Pairing of 44 active electrons in Hückel levels of a truncated icosahedron: quasi-spin bounds

Above a frozen core, the model keeps six levels (g_u, g_g+h_g, h_u, t_1u, t_1g, h_g) at ε = 0, 0.56, 0.94, 1.7, 1.94, 2.86 (in model units), with room for 4, 9, 5, 3, 3, 5 time-reversed pairs. Of the 44 electrons, one in g_u and one in t_1g stay unpaired (seniority 2), and their fixed energy 1.94 is left out. With p_j pairs in level j, and S₊ = Σ S_j₊ creating a pair in any state,
H = 1.12 p₂ + 1.88 p₃ + 3.4 p₄ + 3.88 p₅ + 5.72 p₆ − G S₊S₋, G = 0.5.
Bound the lowest energy E in this sector.

Bounds are rounded outwards (lower ones down, upper ones up), and the terms that go into them to the safe side. Gaps come from the printed numbers, unless stated otherwise.

Blocking leaves Ω = 3, 9, 5, 3, 2, 5 places for 21 pairs. The levels are quasi-spins 3/2, 9/2, 5/2, 3/2, 1, 5/2, with S_j₊S_j₋ = p_j(Ω_j − p_j + 1). The Fermi sea p = (3, 9, 5, 3, 1, 0) gives E ≤ 33.56 − 0.5·(3·1 + 9·1 + 5·1 + 3·1 + 1·2) = 22.56. The total quasi-spin is ≤ 27/2, so its Casimir gives S₊S₋ ≤ 21·7 = 147 and E ≥ 33.56 − 0.5·147 = −39.94. The state φ that attains 147 fills each level to 7/9, and has energy (7/9)·66.04 − 73.5 ≤ −22.1.

Cauchy–Schwarz. Here the hole ordering S₊S₋ = S₋S₊ + 15 does better. With weights w = 0.11, 0.28, 0.18, 0.14, 0.1, 0.19 of sum 1, S₋S₊ ≤ Σ S_j₋S_j₊/w_j, so H ≥ Σ f_j(p_j) − 7.5 with convex f_j:
f₁ = −(0.5/0.11)(p + 1)(3 − p), increments −4.5, 4.5, 13.6
f₂ = 1.12 p − (0.5/0.28)(p + 1)(9 − p), increments −11.4, −7.8, −4.2, −0.7, …, 17.2
f₃ = 1.88 p − (0.5/0.18)(p + 1)(5 − p), increments −6.5, −0.9, 4.7, 10.2, 15.8
f₄ = 3.4 p − (0.5/0.14)(p + 1)(3 − p), increments −0.2, 7.0, 14.1
f₅ = 3.88 p − (0.5/0.1)(p + 1)(2 − p), increments 3.9, 13.9
f₆ = 5.72 p − (0.5/0.19)(p + 1)(5 − p), increments −2.2, 3.1, 8.4, 13.6, 18.9
The 21 smallest increments end at 13.6 (next: 13.6) and give p = (2, 8, 4, 2, 1, 4), so E ≥ −13.64 − 7.12 − 6.37 − 3.92 − 6.12 + 9.72 − 7.5 ≥ −35.0.

Pair vibrations (RPA). Close the lowest five levels, with 22 pairs and energy 37.44. Let b = S_j₋/√Ω_j above and S_j₊/√Ω_j below. Then b†b is at most the number of excitations and [b, b†] ≤ 1, so Bogoliubov's sum of squares for true bosons, if stable, still bounds H from below. Give the bosons the coupling 0.068, and bound the other 0.432 of G by the Casimir. The modes solve
3/z + 9/(z − 1.12) + 5/(z − 1.88) + 3/(z − 3.4) + 2/(z − 3.88) + 5/(5.72 − z) = 1/0.068.
At z = 4.64 the left side is at most 0.647 + 2.557 + 1.812 + 2.420 + 2.632 + 4.630 < 1/0.068, so this chemical potential is stable, and the roots below that are ≤ 0.12, 1.47, 2.42, 3.63 and 4.64. Their shifts from the closed levels give the zero-point energy, and the missing pair counts at the chemical potential, so E ≥ 37.44 − 4.64 − (0.12 − 0) − (1.47 − 1.12) − (2.42 − 1.88) − (3.63 − 3.4) − (4.64 − 3.88) − 0.432·147 ≥ −32.8.

Two-level pieces. Write H as a sum of five pieces, each with one step of the spectrum and a share of G, so that E is at least the sum of their minima. With q pairs above level k, a piece is tridiagonal in q, for two quasi-spins that Perron–Frobenius makes maximal.
k | piece | quasi-spins | q | lowest ≥
1 | 1.12 q − 0.05 S₊S₋ | 3/2, 12 | 18 to 21 | 13.252
2 | 0.76 q − 0.075 S₊S₋ | 6, 15/2 | 9 to 15 | −2.488
3 | 1.52 q − 0.16 S₊S₋ | 17/2, 5 | 4 to 10 | −12.330
4 | 0.48 q − 0.05 S₊S₋ | 10, 7/2 | 1 to 7 | −4.912
5 | 1.84 q − 0.165 S₊S₋ | 11, 5/2 | 0 to 5 | −17.742
Piece 1 has diagonal (13.71, 15.38, 17.25, 19.32) and off-diagonal −0.05·(√342, 20, √252). Shifted by −13.252, its pivots are 0.458, 0.261, 0.169, 2.3 > 0.
Piece 2 has diagonal (1.215, 1.45, 1.985, 2.82, 3.955, 5.39, 7.125) and off-diagonal −0.075·(√720, √1210, √1440, √1404, √1120, √630). Shifted by 2.488, its pivots are 3.70, 2.84, 2.08, 1.41, 0.857, 0.529, 2.9 > 0.
Piece 5 has diagonal (−6.93, −8.885, −10.18, −10.815, −10.79, −10.105) and off-diagonal −0.165·(√210, √480, √684, √720, √510). Shifted by 17.742, its pivots are 10.8, 8.33, 5.99, 3.82, 1.82, 0.0086 > 0.
Summing all five, E ≥ −24.22.

Barta. No off-diagonal element of H is positive, so E is at least the least local energy Hψ/ψ of any ψ > 0. With the amplitude Π x_j^p_j on each placement of the 21 pairs, Hψ/ψ = Σ 2ε_j p_j − G[21 + (Σ p_j/x_j)(Σ (Ω_j − p_j) x_j)]. For x = 1, 0.9305, 0.8838, 0.7911, 0.7603, 0.648, the five lowest of the 362 fillings p and the highest are
(3, 8, 0, 3, 2, 5): 55.52 − 0.5·(21 + 25.7364·5.3495) ≥ −23.819
(3, 9, 5, 3, 1, 0): 33.56 − 0.5·(21 + 23.4371·4.0003) ≥ −23.818
(0, 6, 5, 3, 2, 5): 62.68 − 0.5·(21 + 26.24432·5.7915) ≥ −23.817
(3, 9, 2, 0, 2, 5): 50.2 − 0.5·(21 + 25.2818·5.0247) ≥ −23.817
(3, 9, 4, 0, 0, 5): 46.2 − 0.5·(21 + 24.9142·4.7777) ≥ −23.817
(0, 9, 5, 3, 2, 2): 48.88 − 0.5·(21 + 24.8388·4.944) ≥ −23.022
So E ≥ −23.819.

The projected BCS state (S₁₊ + 0.93 S₂₊ + 0.88 S₃₊ + 0.78 S₄₊ + 0.76 S₅₊ + 0.65 S₆₊)²¹|blocked⟩/21! has a squared norm of about 229, the t²¹ coefficient of (1 + t)³ (1 + 0.8649 t)⁹ (1 + 0.7744 t)⁵ (1 + 0.6084 t)³ (1 + 0.5776 t)² (1 + 0.4225 t)⁵. It has ⟨p⟩ ≈ 2.51, 7.35, 3.99, 2.27, 1.49, 3.39 and, from unrounded values, Σ 2ε_j⟨p_j⟩ ≤ 48.6158 and ⟨S₊S₋⟩ ≥ 144.1788, so E ≤ 48.6158 − 0.5·144.1788 ≤ −23.473. Barta's least and greatest local energies Hψ/ψ for a converged ψ > 0 (362 components, 20 ms) give −23.475 ≤ E ≤ −23.474, with ⟨p⟩ ≈ 2.51, 7.34, 3.99, 2.27, 1.49, 3.39. That upper bound is a gain of 46.034 on the sea, of which this projected state misses 0.0022%.

The column G = 0.5 gives the gap from each lower bound above to −23.474, as a share of that gain. The other two use their own gains, and retuned, unrounded bounds.
method | G = 0.125 | G = 0.5 | G = 2 | time
Casimir | 333% | 36% | 7.5% | <1 ms
Cauchy–Schwarz | 56% | 25% | 21% | 70 ms
bosons | 132% | 20% | 4.4% | 0.2 s
two-level pieces | 46% | 1.6% | 0.083% | 0.1 s
Barta | 37% | 0.75% | 0.031% | 50 ms